Consistent marginals for the spin-1 Ising chain with rhombic anisotropy, a field along z and biquadratic exchange

Each site n ∈ ℤ has a spin Sₙ of length 1 (ħ = 1), and

H = Σₙ [−SˣₙSˣₙ₊₁ − 0.25 [(Sˣₙ)² − (Sʸₙ)²] − 2 Sᶻₙ + 0.5 (Sₙ·Sₙ₊₁)²].

Bound the ground-state energy per site, e, by requiring a cluster's density matrix to look translation invariant.

Gaps and percentages come from the printed, rounded numbers, unless stated otherwise.

On S₁S₂S₃, sharing each term equally among its copies gives

K = −(1/2) (Sˣ₁Sˣ₂ + Sˣ₂Sˣ₃) − (1/12) [(Sˣ₁)² − (Sʸ₁)² + (Sˣ₂)² − (Sʸ₂)² + (Sˣ₃)² − (Sʸ₃)²] − (2/3) (Sᶻ₁ + Sᶻ₂ + Sᶻ₃) + (1/4) [(S₁·S₂)² + (S₂·S₃)²],

whose translates add up to H. The sectors of K begin at −1.65041 for even parity of the number of steps down from all spins up and −1.367 for odd. So e ≥ −1.6505 (bounds are verified and rounded outwards). Averaged over translations, the true state has the same reduced density matrix (marginal) on S₁S₂ and S₂S₃, and minimizing ⟨K⟩ under that condition raises the bound to −1.6280. To see what matters, each row below requires one more operator to have the same mean on all its copies in the cluster. Each was picked for its gain and simplicity, from up to 13 tried at that step.

operator | copies' means in the previous optimal density matrix | e ≥ | part of the full gain so far | lost if only this row is dropped (from unrounded values)
(Sᶻₙ)² | 0.939, 0.898, 0.939 | −1.6303 | 90% | 0.2%
Sᶻₙ | 0.904, 0.886, 0.904 | −1.6289 | 96% | 6%
(Sˣₙ)² − (Sʸₙ)² | 0.215, 0.205, 0.215 | −1.6280 | 100% | 4%

The multipliers of these conditions add terms that cancel between translates. Rounded, they give the certificate

K′ = −0.5 Sˣ₁Sˣ₂ − 0.5 Sˣ₂Sˣ₃ − 0.25 [(Sˣ₂)² − (Sʸ₂)²] − 0.25 Sᶻ₁ − 1.5 Sᶻ₂ − 0.25 Sᶻ₃ + 0.25 (S₁·S₂)² + 0.25 (S₂·S₃)².

The multiplier of (Sᶻₙ)² rounds to zero. The sectors of K′ begin at −1.62811 for even parity and −1.512 for odd. So e ≥ −1.6282. The last row's −1.6280 uses the multipliers before rounding, in a separate certificate.

On S₁…S₄, equal shares give −1.6371, and equal marginals on S₁S₂S₃ and S₂S₃S₄ give −1.6135.

operator | copies' means in the previous optimal density matrix | e ≥ | part of the full gain so far | lost if only this row is dropped (from unrounded values)
(Sᶻₙ)² | 0.950, 0.907, 0.907, 0.950 | −1.6200 | 72% | 9%
SʸₙSʸₙ₊₁ | −0.145, −0.086, −0.145 | −1.6152 | 93% | 21%
(Sˣₙ)²(Sˣₙ₊₁)² | 0.411, 0.427, 0.411 | −1.6147 | 95% | 0.3%
(Sᶻₙ)²(Sˣₙ₊₁)² | 0.574, 0.575, 0.580 | −1.6145 | 96% | 4%
Sᶻₙ | 0.911, 0.908, 0.908, 0.911 | −1.6138 | 99% | 3%

Rounded, the multipliers of these conditions give

K″ = −0.33 Sˣ₁Sˣ₂ − 0.34 Sˣ₂Sˣ₃ − 0.33 Sˣ₃Sˣ₄ − 0.06 [(Sˣ₁)² − (Sʸ₁)²] − 0.065 [(Sˣ₂)² − (Sʸ₂)²] − 0.065 [(Sˣ₃)² − (Sʸ₃)²] − 0.06 [(Sˣ₄)² − (Sʸ₄)²] − 0.43 Sᶻ₁ − 0.81 Sᶻ₂ − 0.67 Sᶻ₃ − 0.09 Sᶻ₄ + 0.17 (S₁·S₂)² + 0.16 (S₂·S₃)² + 0.17 (S₃·S₄)² + 0.35 (Sᶻ₁)² − 0.16 (Sᶻ₂)² − 0.28 (Sᶻ₃)² + 0.09 (Sᶻ₄)² + 0.18 Sʸ₂Sʸ₃ − 0.18 Sʸ₃Sʸ₄ − 0.01 (Sˣ₁)²(Sˣ₂)² + 0.05 (Sˣ₂)²(Sˣ₃)² − 0.04 (Sˣ₃)²(Sˣ₄)² − 0.15 (Sᶻ₁)²(Sˣ₂)² − 0.06 (Sᶻ₂)²(Sˣ₃)² + 0.21 (Sᶻ₃)²(Sˣ₄)².

The sectors of K″ begin at −1.6139 for even parity and −1.6130 for odd. So e ≥ −1.6139. The last row's −1.6138 uses the multipliers before rounding, and the full −1.6135 uses all the conditions, in separate certificates.

Matrix-product states of bond dimension χ give e ≤ −1.6033 (χ = 2) and −1.6041 (χ = 4 to 32). The best product state found has −1.5218, so the correlation energy is about 0.0823. The table's three lower bounds impose no condition, equal means for the terms of H, and equal marginals. The gap from the third to −1.6041 is given relative to the correlation energy.

cluster | states | no condition | terms of H | marginals | gap | time
S₁S₂ | 9 | −1.681 | −1.681 | −1.681 | 93% | 0.02 s
S₁S₂S₃ | 27 | −1.6505 | −1.628 | −1.6280 | 29% | 0.03 s
S₁…S₄ | 81 | −1.6371 | −1.6135 | −1.6135 | 11% | 0.07 s
S₁…S₅ | 243 | −1.630 | −1.6083 | −1.6083 | 5.1% | 2 s

Hence −1.6083 ≤ e ≤ −1.6041. The lower bound comes from the marginals on S₁…S₅, by a separate certificate that is not printed. On S₁…S₅, operators outside H add nothing to the digits of −1.6083.

uncertified mean | optimum on 3 spins | on 5 | trial state
SˣₙSˣₙ₊₁ | 0.274 | 0.226 | 0.205
(Sˣₙ)² − (Sʸₙ)² | 0.210 | 0.191 | 0.183
Sᶻₙ | 0.901 | 0.917 | 0.927
(Sₙ·Sₙ₊₁)² | 1.000 | 1.001 | 1.001
(Sᶻₙ)² | 0.926 | 0.938 | 0.946

The optimum has entropy under 0.01 bits on S₁S₂S₃ but 0.39 on S₁S₂, a drop that no translation-invariant state can have. On S₁…S₅ the drop is 0.34 bits.

With coefficient g on O = (Sₙ·Sₙ₊₁)², equal marginals within S₁…S₄ and freshly optimized trial states with χ ≤ 16 give:

g | e ≥ | e ≤ | product state | gap | ⟨O⟩ at the optimum | in the trial state
0.25 | −1.8636 | −1.8543 | −1.7733 | 11% | 1.001 | 1.001
0.5 | −1.6135 | −1.6041 | −1.5218 | 11% | 1.000 | 1.001
0.75 | −1.3634 | −1.3539 | −1.2707 | 11% | 1.000 | 1.001
1 | −1.1133 | −1.1038 | −1.0199 | 11% | 1.000 | 1.001
1.5 | −0.6132 | −0.6035 | −0.5187 | 11% | 1.000 | 1.000